Bosons with attraction between neighbours on the Shastry–Sutherland lattice at filling 1

Each site of the infinite Shastry–Sutherland lattice (a square lattice with orthogonal diagonals in every second square) holds any number of bosons, n = b†b. A site has 4 square bonds and 1 diagonal bond.
H = −Σ_square K_ij − Σ_diagonal K_ij − (3/2) Σ_square n_i n_j − (3/2) Σ_diagonal n_i n_j + Σ u_i, with K_ij = b_i†b_j + h.c. and u = 15n(n − 1).
Bound e, the lowest energy per site at mean density ⟨n⟩ = 1.

Bounds and percentage ranges are rounded outwards (lower ends down, upper ends up). Gaps and other percentages come from the printed numbers.

Anderson's bound writes H as a sum of overlapping cluster Hamiltonians h, each at least its lowest level. Single bonds need no chemical potential here. Each h conserves N = Σ n, so small N can be diagonalized (levels at or near the minimum are rounded down, to certified floors). For the tail of large N, h is bounded by a sum of one-site floors, since ±K_ij ≤ n_i + n_j, and 2n_i n_j ≤ n_i² + n_j².
A square bond has h = −K₁₂ − (3/2)n₁n₂ + 0.2(u₁ + u₂). On |1, 1⟩, |2, 0⟩ (symmetrized) it is [−3/2, −2; −2, 6]. For N = 0…2 the lowest levels are 0, −1, −2.0001. For whole n the floor is 2.25n² − 4n ≥ 3n − 5 on each end, so h ≥ 3N − 10, which is at least −1 from N = 3 on.
A diagonal bond has the same h as a square bond.
So e ≥ 2 × (−2.0001) + 1/2 × (−2.0001) ≥ −5.001.

For the star of bonds around a site, let h be 0.75u − 5.92n at the centre, plus the mean of 0.2u + 1.85n − 2K − 3n n_centre over its 4 square neighbours, plus 0.05u + 0.46n − 0.5K − 0.75n n_centre for its diagonal neighbour. For N = 0…9 the lowest levels are 0, −6.11, −6.671, −7.125, −7.483, −7.735, −7.8543, −7.156, −6.28, −5.245, and none is below −4.036 from there to N = 13. For whole n the floor is 9.375n² − 19.67n ≥ n − 11.295 on the centre, 0.375n² − 0.7875n ≥ n − 2.075 on each of 4 tips and 0.375n² − 0.79n ≥ n − 2.08 on one tip, so h ≥ N − 21.675, which is at least −7.675 from N = 14 on. The stars add up to H with u replaced by u − 3.61n, so e ≥ 3.61 − 7.8543 ≥ −4.245.

Trial states bound e from above. The best Gutzwiller product of one-site states that was found has n = 1. On-site energy 0, neighbours' interaction −3.75 and hopping 0 give e ≤ −3.750. Products of clusters of 2 sites, holding all the diagonal bonds, give −3.813. Those of 3 sites, holding 1/3 of the square bonds and 2/3 of the diagonal bonds, give −3.888. Those of 4 sites, holding 1/2 of the square bonds and 1/2 of the diagonal bonds, give −3.928. A pair gas starts from n = 1 everywhere, with energy −3.75. Exciting a bond to (|2, 0⟩ + |0, 2⟩)/√2 costs Δ = 63/2, with matrix element τ = 2 on square and diagonal bonds. Let ψ be the square root of a distribution that excites disjoint bonds with weight y² each, y = 0.061. As ψ ≥ 0 and no off-diagonal element of H is positive, other hops can be dropped, and a bond that is excited with probability w adds at most w(Δ − 2τ/y). The monomer–dimer recursion gives w ≥ 0.003601. With 2 and 1/2 bonds per site that adds at most −0.306, so e ≤ −4.056.

In the table, a cluster's bonds first have equal weights within a class, each with its share of its ends. Then each u, n, K_ij and n_i n_j gets its own weight. The chemical potential is optimized for every entry. Sectors up to the listed N (lower for a row's smaller clusters) are certified one by one, on symmetric states, which hold the lowest level by Perron–Frobenius. A star's rim is the bonds among its tips. Gaps from the reweighted bounds to −4.056 are relative to T = 0.590, the size of the retained hopping energy in the pair gas.
clusters | sites | N ≤ | states in the largest sector | e ≥ (equal) | e ≥ (reweighted) | gap | seconds
bonds | 2, 2 | 24 | 13 | −5.001 | −5.001 | 160% | 0.1
triangles | 3 | 6 | 16 | −4.638 | −4.627 | 97% | 0.06
4-rings + diagonal bonds | 4, 2 | 8 | 29 | −4.625 | −4.624 | 96% | 0.07
two triangles on one bond | 4 | 8 | 55 | −4.472 | −4.455 | 68% | 0.09
stars | 6 | 13 | 797 | −4.323 | −4.245 | 32% | 0.7
stars with their rims | 6 | 13 | 2856 | −4.364 | −4.245 | 32% | 2

Once averaged over the lattice's symmetries, a state has the same ⟨n⟩, ⟨u⟩ and ⟨K⟩ throughout each class, and reweighting exploits that. The optimum of the equally weighted stars with their rims has these uncertified averages:
part | averages | its best share of the class's u or K
α: 1 site of degree 5 | ⟨n⟩ = 1.00, ⟨u⟩ = 0.83 | 0.75
β: 2 sites of degree 2 | ⟨n⟩ = 1.00, ⟨u⟩ = 0.56 | 0.10
γ: 2 sites of degree 2 | ⟨n⟩ = 1.00, ⟨u⟩ = 0.57 | 0.10
δ: 1 site of degree 3 | ⟨n⟩ = 1.00, ⟨u⟩ = 0.74 | 0.05
2 square bonds α–β | ⟨K⟩ = 0.50 | 0.50
2 square bonds α–γ | ⟨K⟩ = 0.51 | 0.49
1 diagonal bond α–δ | ⟨K⟩ = 0.46 | 0.99
2 square bonds β–δ | ⟨K⟩ = 0.61 | 0.01
1 diagonal bond γ–γ | ⟨K⟩ = 0.63 | 0.01
After reweighting, ⟨u⟩ = 0.69 on sites, ⟨K⟩ = 0.49 on square bonds and ⟨K⟩ = 0.49 on diagonal bonds. Leaving the weights of n, of u or of the bonds unoptimized gives −4.286, −4.349 or −4.344. With all weights free, also making equivalent sites agree on every P(n) up to n = 4 adds nothing visible. At the reweighted optimum (−4.245) the 6-site cluster has N = 6. Thus −4.245 ≤ e ≤ −4.056, and the Gutzwiller bound is too high by 51% to 84% of T.

With the hopping scaled by s, using reweighted stars with their rims:
s | e ≥ | Gutzwiller e ≤ | its largest |⟨b⟩|
1/4 | −3.773 | −3.750 | 0
1/2 | −3.848 | −3.750 | 0
3/4 | −3.997 | −3.750 | 0
5/4 | −4.615 | −3.912 | 0.52
3/2 | −5.123 | −4.370 | 0.67
2 | −6.515 | −5.762 | 0.80
As e is concave in s, the true hopping energy at s = 1 is at least (−5.123 + 4.056)/0.5 = −2.134 and at most (−4.056 + 3.848)/0.5 = −0.416.